A particle in a polyomino of 15 squares with two partitions

· A B · · ·
· C D E F ·
G H I J K L
· M N O · ·

A to O are unit squares. Walls of zero thickness stand between H and I and between J and K. Bound the lowest eigenvalue λ of the continuum −∇² in the lettered region, with ψ = 0 on its walls. How is the kinetic energy shared between the directions?

Bounds, including the ranges in percent, are rounded outwards (lower ones down, upper ones up). Gaps and those ranges come from the printed bounds.

Enlarging the region lowers λ, so the enclosing 6×4 box gives λ ≥ π²(1/36 + 1/16) ≥ 0.8910. Rounding it into a disc of the same area 15 also lowers it (Faber–Krahn), so λ ≥ 2.4048²π/15 ≥ 1.211. Along a wall-to-wall chord of length ℓ, the kinetic energy is at least π²/ℓ² per unit probability. Summed over the axis-parallel chords through a point, 1/ℓ² is 1/16 + 1/16 = 1/8 in C and D; 1/16 + 1/9 = 25/144 in E, M and N; 1/9 + 1/9 = 2/9 in O; 1/16 + 1/4 = 5/16 in A, B, F, H and I; 1/9 + 1/4 = 13/36 in J; 1/4 + 1/4 = 1/2 in K; and no less in G and L. So λ ≥ π²/8 ≥ 1.233.

The inscribed 2×3 rectangle DEIJNO gives λ ≤ 13π²/36 ≤ 3.565. A better trial state mixes the normalized ground states of three rectangles, each extended by zero: u₁ on DEIJNO (2×3, level 3.565), u₂ on ABCD (2×2, level 4.935) and u₃ on CDEF (4×1, level 10.49). Where they overlap, (∫uᵢuⱼ, ∫∇uᵢ·∇uⱼ) is (0.0593, −0.353) for u₁u₂; (0.303, 0.521) for u₁u₃; (0.360, 1.12) for u₂u₃. These are rounded to the safe side, and ψ = 10u₁ + 3u₂ + u₃ has ∫ψ² ≥ 121.778 and ∫|∇ψ|² ≤ 407.365, so λ ≤ 3.346.

Hersch's method gives each shared edge its own number p, and adds p∫ψ² over that edge to the energy on one side and −p∫ψ² on the other, which changes nothing in total. Each square then separates into intervals with these Robin coefficients at their ends (∞ at walls), and λ is at least the lowest square's level. The table gives each interval's two coefficients and its ground state, with rounded constants and coordinates measured within the square, and adds up the exact levels, each rounded down.

square | x ends: ground state | y ends: ground state | level ≥
A | (∞, −0.4): sin(1.26x) | (−0.6, ∞): sin(1.05(1−y)) | 1.598 + 1.108 = 2.706
B | (0.4, ∞): sin(1.79(1−x)) | (−1.2, ∞): sinh(0.790(1−y)) | 3.206 − 0.625 = 2.581
C | (∞, −0.7): sin(0.921x) | (1.6, 0.6): cos(1.31y − 0.88) | 0.847 + 1.722 = 2.569
D | (0.7, 0.6): cos(1.08x − 0.57) | (0.5, 1.2): cos(1.19y − 0.40) | 1.168 + 1.412 = 2.580
E | (−0.6, 1.7): sin(0.242(1−x) + 0.14) | (0.1, ∞): sin(1.63(1−y)) | 0.058 + 2.663 = 2.721
F | (−1.7, ∞): sinh(1.55(1−x)) | (1.9, ∞): sin(2.27(1−y)) | −2.418 + 5.144 = 2.726
G | (∞, −2.7): sinh(2.67x) | (∞, ∞): sin(πy) | −7.153 + 9.869 = 2.716
H | (2.7, ∞): sin(2.41(1−x)) | (−0.7, −1.6): cosh(1.81y − 0.41) | 5.819 − 3.268 = 2.551
I | (∞, 0.2): sin(1.69x) | (0.4, −0.5): cosh(0.557y + 0.90) | 2.851 − 0.311 = 2.540
J | (−0.2, ∞): sin(1.43(1−x)) | (0.9, −0.1): cos(0.746y − 0.88) | 2.050 + 0.555 = 2.605
K | (∞, 2.7): sin(2.41x) | (∞, −1.9): sinh(1.80y) | 5.819 − 3.236 = 2.583
L | (−2.7, ∞): sinh(2.67(1−x)) | (∞, ∞): sin(πy) | −7.153 + 9.869 = 2.716
M | (∞, −1.3): sinh(0.978x) | (∞, 0.7): sin(1.92y) | −0.956 + 3.687 = 2.731
N | (1.3, 0.1): cos(1.01x − 0.91) | (∞, −0.4): sin(1.26y) | 1.018 + 1.598 = 2.616
O | (−0.1, ∞): sin(1.50(1−x)) | (∞, −0.9): sin(0.542y) | 2.263 + 0.294 = 2.557

Hence λ ≥ 2.540, set by I. Subdividing tightens this. Each row below uses the optimal p on its grid for the lower bound, and Rayleigh–Ritz with piecewise biquadratic functions for the upper one. Graded parts grow as 1:3:5:… from both ends.

parts per side | numbers p | functions | lower | upper | gap/upper | time
1 | 18 | 36 | 2.600 | 3.097 | 16% | 10 ms
2 equal | 96 | 192 | 2.767 | 3.041 | 9.0% | 30 ms
4 equal | 432 | 864 | 2.875 | 3.014 | 4.6% | 70 ms
8 equal | 1824 | 3648 | 2.933 | 3.002 | 2.3% | 0.3 s
8 graded | 1824 | 3648 | 2.960 | 2.993 | 1.1% | 0.3 s
16 graded | 7488 | 14976 | 2.9801 | 2.9900 | 0.33% | 0.8 s

The certificate's 2.540 closes 74% of the gap between the chords' 1.233 and the upper bound 2.9900.

Let T be the ground state's kinetic energy along the x axis. Multiplying that term by t is the same as dividing lengths along the axis by √t, and the new level is at most 2.9900 + (t − 1)T.

t | lower | upper | hence
0.25 | 1.4547 | 1.4616 | T ≤ 2.05
0.64 | 2.280 | 2.292 | T ≤ 1.98
0.81 | 2.614 | 2.628 | T ≤ 1.98
1.21 | 3.358 | 3.378 | T ≥ 1.75
1.44 | 3.763 | 3.785 | T ≥ 1.75
4 | 7.318 | 7.365 | T ≥ 1.44

With 2.9801 ≤ λ ≤ 2.9900, T is 58% to 67% of λ along x (the best trial state has 62.7%).